How densely can fermions fill a Landau level with some angular momenta forbidden?

Two species of fermions, in equal numbers, occupy one Landau level of the infinite plane, with magnetic length 1, and m is a pair's relative angular momentum. We bound the greatest filling ν, in particles per flux quantum, at which (a) no like pair has m = 1 or 3, and no unlike pair m = 2; (b) no like pair has m = 1 or 5, and no unlike pair m = 1 or 2; (c) no like pair has m = 1, 3 or 5, and no unlike pair m = 0, 2 or 3.

Ceilings on ν are rounded up, and ratios come from the printed numbers.

A particle has on average aₘ ≥ 0 partners of relative angular momentum m in its own species, and bₘ ≥ 0 in the other. The guiding centres Rⱼ have three nonnegative structure factors s = ⟨|Σⱼσⱼ exp(ik·Rⱼ)|²⟩/N, averaged over angles. In s₊, σ = 1 and the mean density's peak is removed; in s₋, σ = ±1 by species; and in sₓ, σ flips the species. With [f] = ∫s f exp(−x/2) dx, x = k² and Laguerre's Lₘ(x),

aₘ = ν − 2(−1)ᵐ + ([Lₘ]₊ + [Lₘ]₋)/2, bₘ = ν + ([Lₘ]₊ − [Lₘ]₋)/2, [Lₘ]ₓ = (−1)ᵐ(2 − bₘ).

The last relation holds because swapping a pair's labels is, by the statistics, swapping its positions. Likewise aₘ = 0 for even m. A nonnegative function has a nonnegative moment, and adding amplitudes until only ν is left caps ν. Interval arithmetic proves each inequality for all x ≥ 0.

(a) a₁ = a₃ = b₂ = 0. Halperin's state, with powers 5 (like) and 3 (unlike), reaches ν = 1/4.
W₊ = 0.46L₀ + 0.25L₁ + 0.165L₂ + 0.08L₃ + 0.04L₄ = 0.995 − 0.98x + 0.645x²/2 − 0.24x³/6 + 0.04x⁴/24 ≥ 0
W₋ = W₊ ≥ 0

x | 0.5 | 1 | 2.5 | 4 | 7 | 9.5 | 15
W₊ | 0.581 | 0.299 | 0.001 | 0.102 | 0.219 | 0.071 | 8.233

So 0 ≤ [W₊]₊ + [W₋]₋ = 1.34 − 1.99ν, and ν ≤ 0.6734.

(b) a₁ = a₅ = b₁ = b₂ = 0. Halperin's state, with powers 7 (like) and 3 (unlike), reaches ν = 1/5.
W₊ = 0.579L₀ + 0.2395L₁ + 0.18L₂ − 0.013L₃ + 0.015L₄ − 0.0005L₅ = 1 − 0.618x + 0.226x²/2 − 0.042x³/6 + 0.0125x⁴/24 + 0.0005x⁵/120 ≥ 0
W₋ = 0.198L₀ + 0.0895L₁ + 0.039L₂ + 0.013L₃ + 0.005L₄ − 0.0005L₅ = 0.344 − 0.224x + 0.103x²/2 − 0.028x³/6 + 0.0025x⁴/24 + 0.0005x⁵/120 ≥ 0
Y = 0.381L₀ + 0.174L₁ + 0.075L₂ + 0.026L₃ + 0.01L₄ = 0.666 − 0.442x + 0.213x²/2 − 0.066x³/6 + 0.01x⁴/24 ≥ 0

x | 0.5 | 1 | 2 | 3.5 | 4.5 | 9 | 15
W₊ | 0.718 | 0.489 | 0.168 | 0.001 | 0.091 | 3.151 | 23.06
W₋ | 0.244 | 0.167 | 0.066 | 0.009 | 0.004 | 0.027 | 1.259
Y | 0.470 | 0.320 | 0.127 | 0.015 | 0.002 | 0.029 | 1.967

So 0 ≤ [W₊]₊ + [W₋]₋ + [Y]ₓ = 1.908 − 2ν, and ν ≤ 0.9540.

(c) a₁ = a₃ = a₅ = b₀ = b₂ = b₃ = 0. Halperin's state, with powers 7 (like) and 4 (unlike), reaches ν = 2/11.
W₊ = 0.3685L₀ + 0.2225L₁ + 0.1695L₂ + 0.1145L₃ + 0.0745L₄ + 0.036L₅ + 0.016L₆ − 0.0005L₇ = 1.001 − 1.4755x + 1.5495x²/2 − 1.075x³/6 + 0.477x⁴/24 − 0.1215x⁵/120 + 0.0125x⁶/720 + 0.0005x⁷/5040 ≥ 0
W₋ = 0.3535L₀ + 0.2205L₁ + 0.1645L₂ + 0.1045L₃ + 0.0735L₄ + 0.039L₅ + 0.021L₆ − 0.0005L₇ = 0.976 − 1.4745x + 1.6135x²/2 − 1.191x³/6 + 0.566x⁴/24 − 0.1545x⁵/120 + 0.0175x⁶/720 + 0.0005x⁷/5040 ≥ 0
Y = 0.002L₀ − 0.002L₁ + 0.001L₂ + 0.001L₄ = 0.002 − 0.004x + 0.007x²/2 − 0.004x³/6 + 0.001x⁴/24 ≥ 0

x | 0.5 | 1 | 1.9 | 4 | 6.4 | 7.2 | 7.3 | 10
W₊ | 0.436 | 0.140 | 0.0003 | 0.152 | 0.034 | 0.006 | 0.006 | 0.408
W₋ | 0.417 | 0.132 | 0.002 | 0.102 | 0.004 | 0.043 | 0.054 | 0.787
Y | 0.001 | 0.001 | 0.003 | 0.010 | 0.015 | 0.018 | 0.018 | 0.062

So 0 ≤ [W₊]₊ + [W₋]₋ + [Y]ₓ + 0.003b₅ + 0.005b₆ + 0.001a₇ = 1.022 − 2.002ν, and ν ≤ 0.5105.

Optimized ceilings on ν follow, first from the pair constraints up to a given m, and last with one group of them left out.

Constraints | (a) | (b) | (c) | Time
m ≤ 3 | 1.0001 | – | – | 0.07 s
m ≤ 5 | 0.6667 | 0.9489 | 0.6341 | 0.1 s
m ≤ 7 | 0.6667 | 0.8658 | 0.4986 | 0.1 s
m ≤ 11 | 0.6444 | 0.8539 | 0.4863 | 0.3 s
m ≤ 15 | 0.6343 | 0.8518 | 0.4782 | 0.4 s
m ≤ 19 | 0.6334 | 0.8499 | 0.4753 | 1.0 s
m ≤ 18 without aₘ ≥ 0 | 0.6403 | 0.8515 | 0.4846 | –
m ≤ 19 without bₘ ≥ 0 | 0.6334 | 0.8575 | 0.4753 | –
m ≤ 19 without sₓ ≥ 0 | 0.6334 | 0.8660 | 0.4753 | –

So the greatest filling lies (a) between 1/4 and 0.6334, a ratio of 2.53; (b) between 1/5 and 0.8499, a ratio of 4.25; (c) between 2/11 and 0.4753, a ratio of 2.61. With pair constraints alone, the relaxations' optima begin with these uncertified amplitudes, where 0 means under 0.0005:

m | 0 | 1 | 2 | 3 | 4 | 5 | 6 | 7 | 8 | 9
(a) aₘ | 0 | 0 | 0 | 0 | 0 | 5.09 | 0 | 0.93 | 0 | 0
(a) bₘ | 0.21 | 1.57 | 0 | 1.38 | 0.28 | 0 | 0.19 | 1.41 | 0 | 1.56
(b) aₘ | 0 | 0 | 0 | 4.11 | 0 | 0 | 0 | 0.92 | 0 | 3.21
(b) bₘ | 1.40 | 0 | 0 | 1.39 | 1.93 | 1.75 | 0.54 | 0 | 0.07 | 0
(c) aₘ | 0 | 0 | 0 | 0 | 0 | 0 | 0 | 5.50 | 0 | 0.51
(c) bₘ | 0 | 1.46 | 0 | 0 | 1.39 | 0.77 | 0.17 | 0.002 | 0.0006 | 0.002